Casimir bounds for a Heisenberg magnet on a graph of six sites and eight bonds

Site i has spin sᵢ and spin vector Sᵢ (ħ = 1). Enclose the lowest eigenvalue E₀ of
  (a) H = S₁·S₂ + 2S₁·S₃ + 2S₁·S₄ + S₂·S₅ + S₃·S₄ + 2S₃·S₅ + 2S₄·S₅ + S₅·S₆, with spin 1 on sites 1 and 5; 1/2 on sites 2, 3, 4 and 6
  (b) H = 3S₁·S₂ + S₁·S₃ + S₁·S₄ + 2S₂·S₅ + 2S₃·S₄ + 3S₃·S₅ + 3S₄·S₅ + S₅·S₆, with all spins 1/2
  (c) H = S₁·S₂ + S₁·S₃ + S₁·S₄ + S₂·S₅ + S₃·S₄ + S₃·S₅ + S₄·S₅ + S₅·S₆, with all spins 1

(a) Giving each term its own lowest eigenvalue, E₀ ≥ −47/4. Larger blocks can do better, and the addition of angular momenta solves some of them.

If the spins of two groups of sites add up to p ≥ q, the scalar product of their spin vectors is at least −q(p + 1). Allowing stars (a site with some of its neighbours), write H as the sum of the left sides in
  S₁·(S₂ + S₃ + S₄) ≥ −1·(5/2) = −5/2
  S₃·(S₁ + S₅) ≥ −(1/2)·3 = −3/2
  S₄·(S₁ + S₃ + S₅) ≥ −(1/2)·(7/2) = −7/4
  S₅·(S₂ + S₃ + S₄ + S₆) ≥ −1·3 = −3
The shared terms add up: 1 + 1 = 2 for S₁·S₃, S₁·S₄, S₃·S₅, S₄·S₅. So E₀ ≥ −35/4 = −8.75. Allowing fully connected groups gains nothing. Allowing bipartite blocks (two groups with every bond between them) gains nothing.

For an upper bound, take the state with
  S₂ + S₃ + S₄ + S₆ (spin 2) and S₁ + S₅ (spin 2) coupled to spin 0, with scalar product −6
In a group of sites at its largest spin p, Sᵢ acts as sᵢ/p times the group's spin, and an inner bond gives sᵢsⱼ. This gives ⟨H⟩ = −3/4 + 2·(−3/4) + 2·(−3/4) − 3/4 + 1/4 + 2·(−3/4) + 2·(−3/4) − 3/4 = −8.

Hence −8.75 ≤ E₀ ≤ −8, a gap of 9.4% of the trial energy's depth below the spectrum's mean (at 0). Numerically (uncertified) E₀ ≈ −8.0716, so the lower bound has 90% of the slack.

(b) Term by term, E₀ ≥ −12.

Allowing stars, write H as the sum of the left sides in
  3S₁·S₂ ≥ −3·(1/2)·(3/2) = −9/4
  S₃·(S₁ + S₄ + S₅) ≥ −(1/2)·(5/2) = −5/4
  S₄·(S₁ + S₃ + S₅) ≥ −5/4
  S₅·(S₂ + S₃ + S₄) ≥ −5/4
  S₅·(S₂ + S₃ + S₄ + S₆) ≥ −3/2
Here 1 + 1 = 2 for S₃·S₄, S₂·S₅; 1 + 1 + 1 = 3 for S₃·S₅, S₄·S₅. So E₀ ≥ −15/2 = −7.5.

Over all pairs of a group with total spin S, Σ Sᵢ·Sⱼ = [S(S+1) − Σ sᵢ(sᵢ+1)]/2. Allowing fully connected groups, write H as the sum of the left sides in
  S₁·S₂ ≥ −(1/2)·(3/2) = −3/4
  S₁·(S₂ + S₃ + S₄) ≥ −5/4
  S₂·(S₁ + S₅) ≥ −(1/2)·2 = −1
  S₅·(S₂ + S₃ + S₄ + S₆) ≥ −3/2
  2[S₃·S₄ + S₃·S₅ + S₄·S₅] ≥ 2(3/4 − 3·(3/4))/2 = −3/2
Here 1 + 1 + 1 = 3 for S₁·S₂; 1 + 1 = 2 for S₂·S₅; 1 + 2 = 3 for S₃·S₅, S₄·S₅. So E₀ ≥ −6. Allowing bipartite blocks gains nothing.

For an upper bound, take the state with
  S₂ + S₃ + S₄ (spin 3/2) and S₁ + S₅ (spin 1) coupled to spin 1/2 up, with scalar product −5/2 and ⟨S₁ᶻ⟩ = ⟨S₅ᶻ⟩ = −1/6, ⟨S₂ᶻ⟩ = ⟨S₃ᶻ⟩ = ⟨S₄ᶻ⟩ = 5/18
  S₆ᶻ = 1/2
The moments follow from a rule: if spins p and q are coupled to total spin S with Sᶻ = S, the first has the mean z component [S(S+1) + p(p+1) − q(q+1)]/(2S + 2). A bond between separate factors of the state gives ⟨Sᵢᶻ⟩⟨Sⱼᶻ⟩. This gives ⟨H⟩ = 3·(−5/12) − 5/12 − 5/12 + 2·(−5/12) + 2·(1/4) + 3·(−5/12) + 3·(−5/12) + (−1/6)·(1/2) = −5.

Hence −6 ≤ E₀ ≤ −5, a gap of 20% of the trial energy's depth below the spectrum's mean (at 0). Numerically E₀ ≈ −5.3835, so the lower bound has 62% of the slack.

(c) Term by term, E₀ ≥ −16.

Allowing stars, write H as the sum of the left sides in
  S₃·S₄ ≥ −1·2 = −2
  S₁·(S₂ + S₃ + S₄) ≥ −1·4 = −4
  S₅·(S₂ + S₃ + S₄ + S₆) ≥ −1·5 = −5
So E₀ ≥ −11.

Allowing fully connected groups, write H as the sum of the left sides in
  S₁·S₂ ≥ −2
  S₅·(S₂ + S₃ + S₄ + S₆) ≥ −5
  S₁·S₃ + S₁·S₄ + S₃·S₄ ≥ (0 − 3·2)/2 = −3
So E₀ ≥ −10. Allowing bipartite blocks gains nothing.

For an upper bound, take the state with
  S₁ + S₅ (spin 2) and S₂ + S₃ + S₄ + S₆ (spin 4) coupled to spin 2 up, with scalar product −10 and ⟨S₁ᶻ⟩ = ⟨S₅ᶻ⟩ = −2/3, ⟨S₂ᶻ⟩ = ⟨S₃ᶻ⟩ = ⟨S₄ᶻ⟩ = ⟨S₆ᶻ⟩ = 5/6
This gives ⟨H⟩ = −5/4 − 5/4 − 5/4 − 5/4 + 1 − 5/4 − 5/4 − 5/4 = −31/4 = −7.75.

Hence −10 ≤ E₀ ≤ −7.75, a gap of 29% of the trial energy's depth below the spectrum's mean (at 0). Numerically E₀ ≈ −7.9324, so the lower bound has 92% of the slack.